Lowest level of a polyomino of 19 squares with free and repulsive walls

· · · A · · ·
· · B C · · ·
· D E F G · ·
H I J K L M N
O P Q R · · ·
S · · · · · ·

In the union of these 19 unit squares, a particle has the energy ∫|∇ψ|² + ∮αψ², so that ∂ψ/∂n + αψ = 0 on the boundary. Here α = 3 along the top of B, the top of G and the right of N; and α = 0 (free, or Neumann) on every other wall. Bound the lowest eigenvalue λ, in the continuum. How does λ respond to a change of one wall?

Bounds are rounded outwards (lower ones down, upper ones up). Gaps come from the printed bounds.

A constant ψ gives λ ≤ (3×3)/19 = 9/19. Along a straight run of squares, the energy per unit probability is at least the lowest level of an interval with the same length and end coefficients.

direction | runs | length | α at the ends | level ≥
along x | A, S | 1 | 0, 0 | 0
along x | BC | 2 | 0, 0 | 0
along x | DEFG, OPQR | 4 | 0, 0 | 0
along x | HIJKLMN | 7 | 0, 3 | 0.0458
along y | ACFKR | 5 | 0, 0 | 0
along y | BEJQ | 4 | 0, 3 | 0.1314
along y | DIP, HOS | 3 | 0, 0 | 0
along y | GL | 2 | 0, 3 | 0.4553
along y | M, N | 1 | 0, 0 | 0

No square's two runs are cheaper than A's, so slicing gives only λ ≥ 0.

From above, try a piecewise bilinear ψ with these corner values:

 ·  ·  ·  5  4  ·  ·  ·
 ·  ·  2  4  5  ·  ·  ·
 · 13 10  7  4  1  ·  ·
18 15 13 10  8  6  4  1
18 17 15 13 10  6  4  1
19 19 16 14 13  ·  ·  ·
20 20  ·  ·  ·  ·  ·  ·

Summed over A to S, ∫|∇ψ|² = (4 + 208 + 28 + 76 + 108 + 112 + 160 + 34 + 48 + 76 + 76 + 64 + 24 + 54 + 16 + 52 + 30 + 52 + 6)/6 = 614/3 and ∫ψ² = (730 + 1288 + 910 + 5890 + 3654 + 1948 + 892 + 10420 + 8124 + 5890 + 3820 + 2056 + 912 + 252 + 11998 + 10126 + 7584 + 5650 + 13692)/36 = 23959/9. The integral of ψ² is 52/3 where α = 3. So λ ≤ 2310/23959 ≤ 0.09642.

Hersch's method gives each shared edge its own number p, and adds p∫ψ² over that edge to the energy on one side and −p∫ψ² on the other, which changes nothing in total. Each square then separates into intervals with these Robin coefficients at their ends (α at walls), and λ is at least the lowest square's level. The table gives each interval's two coefficients and its ground state, with rounded constants and coordinates measured within the square, and adds up the exact levels, each rounded down.

square | x ends: ground state | y ends: ground state | level ≥
A | (0, 0): 1 | (0.082, 0): cos(0.283(1−y)) | 0.0798
B | (0, −0.298): cosh(0.575x) | (−0.562, 3): sin(0.640(1−y) + 0.21) | −0.3301 + 0.4096 = 0.0795
C | (0.298, 0): cos(0.520(1−x)) | (−0.106, −0.082): cosh(0.437(1−y) − 0.19) | 0.2706 − 0.1912 = 0.0794
D | (0, 0.303): cos(0.524x) | (−0.183, 0): cosh(0.441(1−y)) | 0.2747 − 0.1948 = 0.0799
E | (−0.303, 0.189): cosh(0.422(1−x) + 0.48) | (−0.173, 0.562): cos(0.508y + 0.33) | −0.1780 + 0.2577 = 0.0797
F | (−0.189, 0.678): cos(0.556x + 0.33) | (−0.291, 0.106): cosh(0.479(1−y) + 0.22) | 0.3093 − 0.2299 = 0.0794
G | (−0.678, 0): cosh(0.929(1−x)) | (−0.287, 3): sin(0.970(1−y) + 0.31) | −0.8626 + 0.9416 = 0.0790
H | (0, 0.145): cos(0.372x) | (−0.058, 0): cosh(0.243(1−y)) | 0.1382 − 0.0592 = 0.0790
I | (−0.145, 0.148): sinh(0.136(1−x) + 1.6) | (−0.069, 0.183): cos(0.312y + 0.22) | −0.0185 + 0.0976 = 0.0791
J | (−0.148, 0.21): cos(0.174x + 0.70) | (−0.105, 0.173): cos(0.221y + 0.44) | 0.0302 + 0.0487 = 0.0789
K | (−0.21, 0.399): cos(0.315x + 0.59) | (−0.241, 0.291): sinh(0.141(1−y) + 0.53) | 0.0989 − 0.0199 = 0.0790
L | (−0.399, 0.365): cosh(0.426(1−x) + 1.3) | (0, 0.287): cos(0.511y) | −0.1817 + 0.2615 = 0.0798
M | (−0.365, 0.715): sin(0.282(1−x) + 0.38) | (0, 0): 1 | 0.0796
N | (−0.715, 3): sin(0.282(1−x) + 0.094) | (0, 0): 1 | 0.0792
O | (0, 0.112): cos(0.329x) | (−0.082, 0.058): cosh(0.170(1−y) + 0.35) | 0.1079 − 0.0290 = 0.0789
P | (−0.112, 0.14): cos(0.110x + 0.79) | (0, 0.069): cos(0.260y) | 0.0122 + 0.0674 = 0.0796
Q | (−0.14, 0.137): cosh(0.149(1−x) + 1.6) | (0, 0.105): cos(0.318y) | −0.0223 + 0.1014 = 0.0791
R | (−0.137, 0): cosh(0.379(1−x)) | (0, 0.241): cos(0.472y) | −0.1435 + 0.2228 = 0.0793
S | (0, 0): 1 | (0, 0.082): cos(0.283y) | 0.0798

Hence λ ≥ 0.0789, set by J and O. Subdividing tightens this. Each row below uses the optimal p on its grid for the lower bound, and Rayleigh–Ritz with piecewise biquadratic functions for the upper one. Graded parts grow as 1:3:5:… from both ends.

parts per side | numbers p | functions | lower | upper | gap/upper | time
1 | 25 | 103 | 0.0794 | 0.0885 | 10% | 8 ms
2 equal | 126 | 357 | 0.0835 | 0.0875 | 4.6% | 10 ms
4 graded | 556 | 1321 | 0.0857 | 0.0869 | 1.4% | 40 ms
8 graded | 2328 | 5073 | 0.08648 | 0.08678 | 0.35% | 0.2 s
16 graded | 9520 | 19873 | 0.086682 | 0.086757 | 0.086% | 0.7 s

With a single wall changed, the same two methods give these enclosures of λ, for seven of the 18 walls.

wall | α | lower | upper
top of B | 3 → 0 | 0.05341 | 0.05354
right of N | 3 → 0 | 0.07465 | 0.07479
top of G | 3 → 0 | 0.05977 | 0.05988
right of AC | 0 → ∞ | 0.1034 | 0.1039
bottom of LMN | 0 → ∞ | 0.1210 | 0.1230
left of D | 0 → ∞ | 0.1896 | 0.1947
left of B | 0 → ∞ | 0.1173 | 0.1198